Handy–Bessis bounds for the potential −1/r − r − 6r² + r³ (three dimensions, ℓ = 1)

A particle in three dimensions has H = p² + V(r), with V = −1/r − r − 6r² + r³ and ħ = 2m = 1. Its angular momentum is ℓ = 1. Bound the lowest level of this sector, E₀.

Bounds, including derived ones, are rounded outwards (lower ones down, upper ones up). Widths and widening factors come from the printed numbers.

The reduced radial function u obeys −u″ + Uu = Eu, with U = 2r⁻² − r⁻¹ − r − 6r² + r³, and vanishes at the origin like r². The lowest state has no node, so μₜ = ∫rᵗ Gu dr, with G = r², are the moments of a positive measure. For a test function Gh, (H − E)Gh = GR with
  R = −h″ − 4r⁻¹h′ + (r³ − 6r² − r − r⁻¹ − E)h.
At E = E₀, ∫GRu dr = 0. Taking h = rᵗ gives
  μₜ₊₃ − 6μₜ₊₂ − μₜ₊₁ − Eμₜ − μₜ₋₁ − t(t + 3)μₜ₋₂ = 0
With μ₀ = 1, in terms of E, μ₁, μ₋₁ and μ₂,
  μ₃ = E + μ₁ + μ₋₁ + 6μ₂
  μ₄ = 1 + 6E + 6μ₁ + Eμ₁ + 10μ₋₁ + 37μ₂
  μ₅ = 16 + 37E + 38μ₁ + 6Eμ₁ + 61μ₋₁ + 228μ₂ + Eμ₂
  μ₆ = 97 + 228E + E² + 252μ₁ + 38Eμ₁ + 376μ₋₁ + Eμ₋₁ + 1406μ₂ + 12Eμ₂

Their Hankel matrix must be positive, also when weighted by r⁻¹. For instance,
  μ₁μ₃ − μ₂² = Eμ₁ + μ₁² + 6μ₁μ₂ + μ₁μ₋₁ − μ₂² ≥ 0
  μ₂μ₄ − μ₃² = −E² − 2Eμ₁ + μ₂ − 6Eμ₂ − 2Eμ₋₁ − μ₁² − 6μ₁μ₂ + Eμ₁μ₂ − 2μ₁μ₋₁ + μ₂² − 2μ₂μ₋₁ − μ₋₁² ≥ 0
Where that fails, some h has R > 0, which the integral above forbids at E₀. At E = −35,
  h = r⁵ − 10r⁴ + 280r² − 970r + 1005
  h′ = 5r⁴ − 40r³ + 560r − 970
  h″ = 20r³ − 120r² + 560
  R = r⁸ − 16r⁷ + 59r⁶ + 325r⁵ − 3001r⁴ + 6515r³ + 5020r² − 35235r + 33345 + 2875r⁻¹
R is positive for r > 0, with minimum 3.3 at r ≈ 3.96. As h > 0 too, the local energy E + R/h exceeds E, and E₀ > −35 (Barta).
At E = −32.3,
  h = r⁷ − 17r⁶ + 88r⁵ − 1380r³ + 4300r² − 4920r + 2090
  h′ = 7r⁶ − 102r⁵ + 440r⁴ − 4140r² + 8600r − 4920
  h″ = 42r⁵ − 510r⁴ + 1760r³ − 8280r + 8600
  R = r¹⁰ − 23r⁹ + 189r⁸ − 478.7r⁷ − 2018.1r⁶ + 15369.4r⁵ − 28510r⁴ − 20784r³ + 132650r² − 140466r + 29427 + 17590r⁻¹
R is positive for r > 0, with minimum 2.4 at r ≈ 4.69. Here h changes sign at r ≈ 2.88 and 5.05. Kept only where h < 0, so that hR < 0, the test function is a trial state of energy below E, so E₀ < −32.3.
The table has the best bounds found as more moments are used, each with an exactly checked h. Diagonalization guides the search for E. The interval's width is relative to the first excitation energy in this sector, E₁ − E₀ ≈ 4.90.

moments up to | matrix size | E₀ | width | seconds
r⁴ | 3 | none | — | 0.01
r⁶ | 4 | [−35.8, 120.1] | 32 | 0.05
r⁸ | 5 | [−34.7, −28.5] | 1.3 | 0.03
r¹⁰ | 6 | [−34.2, −32.7] | 0.31 | 0.03
r¹² | 7 | [−33.91, −33.39] | 0.11 | 0.04
r¹⁴ | 8 | [−33.78, −33.58] | 0.041 | 0.04
r¹⁶ | 9 | [−33.716, −33.649] | 0.014 | 0.06
r²⁰ | 11 | [−33.6873, −33.6792] | 0.0017 | 0.08
r²⁴ | 13 | [−33.68389, −33.6829] | 2.0×10⁻⁴ | 0.1
r²⁸ | 15 | [−33.683529, −33.68343] | 2.0×10⁻⁵ | 0.2
r³² | 17 | [−33.6834919, −33.683482] | 2.0×10⁻⁶ | 0.3
r⁴⁰ | 21 | [−33.68348806, −33.68348798] | 1.6×10⁻⁸ | 0.6

With moments up to r¹⁴: leaving out the matrix weighted by r⁻¹ widens the interval to [−33.97, −33.55], by a factor of 2.1. Any positive factor may multiply both the measure and the test function, which changes the recursion. With moments up to r¹⁴, and factors scaled to the diagonalized state's size:

factor | E₀ | width
exp(−0.3r) | [−33.82, −33.61] | 0.043
exp(−0.6r) | [−33.83, −33.62] | 0.043
exp(−1.6r) | [−33.78, −33.49] | 0.059
exp(−0.03r²) | [−33.80, −33.62] | 0.037
exp(−0.08r²) | [−33.78, −33.642] | 0.028
exp(−0.2r²) | [−33.714, −33.62] | 0.019

With the factor exp(−0.2r²),
  R = −h″ + (0.8r − 4r⁻¹)h′ + (r³ − 6.16r² − r + 2 − r⁻¹ − E)h
  μₜ₊₃ − 6.16μₜ₊₂ − μₜ₊₁ + [0.4(2t + 5) − E]μₜ − μₜ₋₁ − t(t + 3)μₜ₋₂ = 0
At E = −34,
  h = r⁷ − 10r⁶ − 60r⁵ + 1300r⁴ − 7570r³ + 21313r² − 30020r + 17059
  h′ = 7r⁶ − 60r⁵ − 300r⁴ + 5200r³ − 22710r² + 42626r − 30020
  h″ = 42r⁵ − 300r⁴ − 1200r³ + 15600r² − 45420r + 42626
  R = r¹⁰ − 16.16r⁹ + 0.6r⁸ + 1721.2r⁷ − 15927r⁶ + 64184.2r⁵ − 102178.08r⁴ − 108918.8r³ + 697475.36r² − 1006848r + 431014 + 103021r⁻¹
R is positive for r > 0, with minimum 3.2 at r ≈ 3.10. Also h > 0, so E₀ > −34.
At E = −32.4,
  h = r⁷ + 3000r⁵ − 32000r⁴ + 100000r³ − 30000r² − 324000r + 393000
  h′ = 7r⁶ + 15000r⁴ − 128000r³ + 300000r² − 60000r − 324000
  h″ = 42r⁵ + 60000r³ − 384000r² + 600000r − 60000
  R = r¹⁰ − 6.16r⁹ + 2999r⁸ − 50440r⁷ + 294119r⁶ − 498870r⁵ − 1445400r⁴ + 6010840r³ − 2380880r² − 13567800r + 14143200 + 903000r⁻¹
R is positive for r > 0, with minimum 2400 at r ≈ 3.31. Here h changes sign at r ≈ 2.62 and 5.06, so E₀ < −32.4.

moments up to | E₀ with this factor | width | seconds
r⁴ | ≤ 0 | — | 0.01
r⁶ | [−35.0, −19.6] | 3.1 | 0.02
r⁸ | [−34.9, −32.6] | 0.47 | 0.03
r¹⁰ | [−33.88, −32.7] | 0.24 | 0.03
r¹² | [−33.88, −33.60] | 0.057 | 0.04
r¹⁴ | [−33.714, −33.62] | 0.019 | 0.04
r¹⁶ | [−33.696, −33.671] | 0.0051 | 0.05
r²⁰ | [−33.6843, −33.6818] | 5.1×10⁻⁴ | 0.08
r²⁴ | [−33.683528, −33.68334] | 3.8×10⁻⁵ | 0.2
r²⁸ | [−33.6834915, −33.683478] | 2.8×10⁻⁶ | 0.2
r³² | [−33.68348839, −33.68348761] | 1.6×10⁻⁷ | 0.3

Together, these bounds put E₀ in [−33.68348806, −33.68348798]. E₀ is concave in the coefficient of r³ in V, with slope ⟨r³⟩. The same method gives E₀ ≥ −34.0952419 at 0.994 and E₀ ≥ −33.2789262 at 1.006. The chords to E₀ ≤ −33.68348798 at 1 put ⟨r³⟩ in [67.4, 68.7], and diagonalization gives 68.0.

Let E* be the lowest level for ℓ = 2. With test functions r³ exp(−0.2r²) h,
  R = −h″ + (0.8r − 6r⁻¹)h′ + (r³ − 6.16r² − r + 2.8 − r⁻¹ − E)h
  μₜ₊₃ − 6.16μₜ₊₂ − μₜ₊₁ + [0.4(2t + 7) − E]μₜ − μₜ₋₁ − t(t + 5)μₜ₋₂ = 0
  μ₃ = −2.8 + E + μ₁ + μ₋₁ + 6.16μ₂
  μ₄ = (−10155 + 3850E + 1600μ₁ + 625Eμ₁ + 7600μ₋₁ + 24341μ₂)/625
  μ₅ = (−1388870 + 608525E + 277650μ₁ + 96250Eμ₁ + 1186025μ₋₁ + 3776014μ₂ + 15625Eμ₂)/15625
At E = −33.7,
  h = r⁷ − 15r⁶ + 60r⁵ + 150r⁴ − 1900r³ + 6020r² − 8470r + 4584
  h′ = 7r⁶ − 90r⁵ + 300r⁴ + 600r³ − 5700r² + 12040r − 8470
  h″ = 42r⁵ − 450r⁴ + 1200r³ + 1800r² − 11400r + 12040
  R = r¹⁰ − 21.16r⁹ + 151.4r⁸ − 162.5r⁷ − 3504.5r⁶ + 19935r⁵ − 36768.2r⁴ − 26320.8r³ + 206094.56r² − 280935r + 91506 + 46236r⁻¹
R is positive for r > 0, with minimum 3.5 at r ≈ 4.18. Also h > 0, so E* > −33.7.
At E = −32,
  h = r⁵ + 100r⁴ − 1300r³ + 5760r² − 11000r + 7840
  h′ = 5r⁴ + 400r³ − 3900r² + 11520r − 11000
  h″ = 20r³ + 1200r² − 7800r + 11520
  R = r⁸ + 93.84r⁷ − 1917r⁶ + 13706.8r⁵ − 41382.6r⁴ + 21330r³ + 170069.6r² − 374000r + 203192 + 58160r⁻¹
R is positive for r > 0, with minimum 22 at r ≈ 3.31. Here h changes sign at r ≈ 2.70 and 5.02, so E* < −32.
Moments up to r³² put E* in [−33.42825928, −33.42825878], and E* − E₀ in [0.25522870, 0.25522928].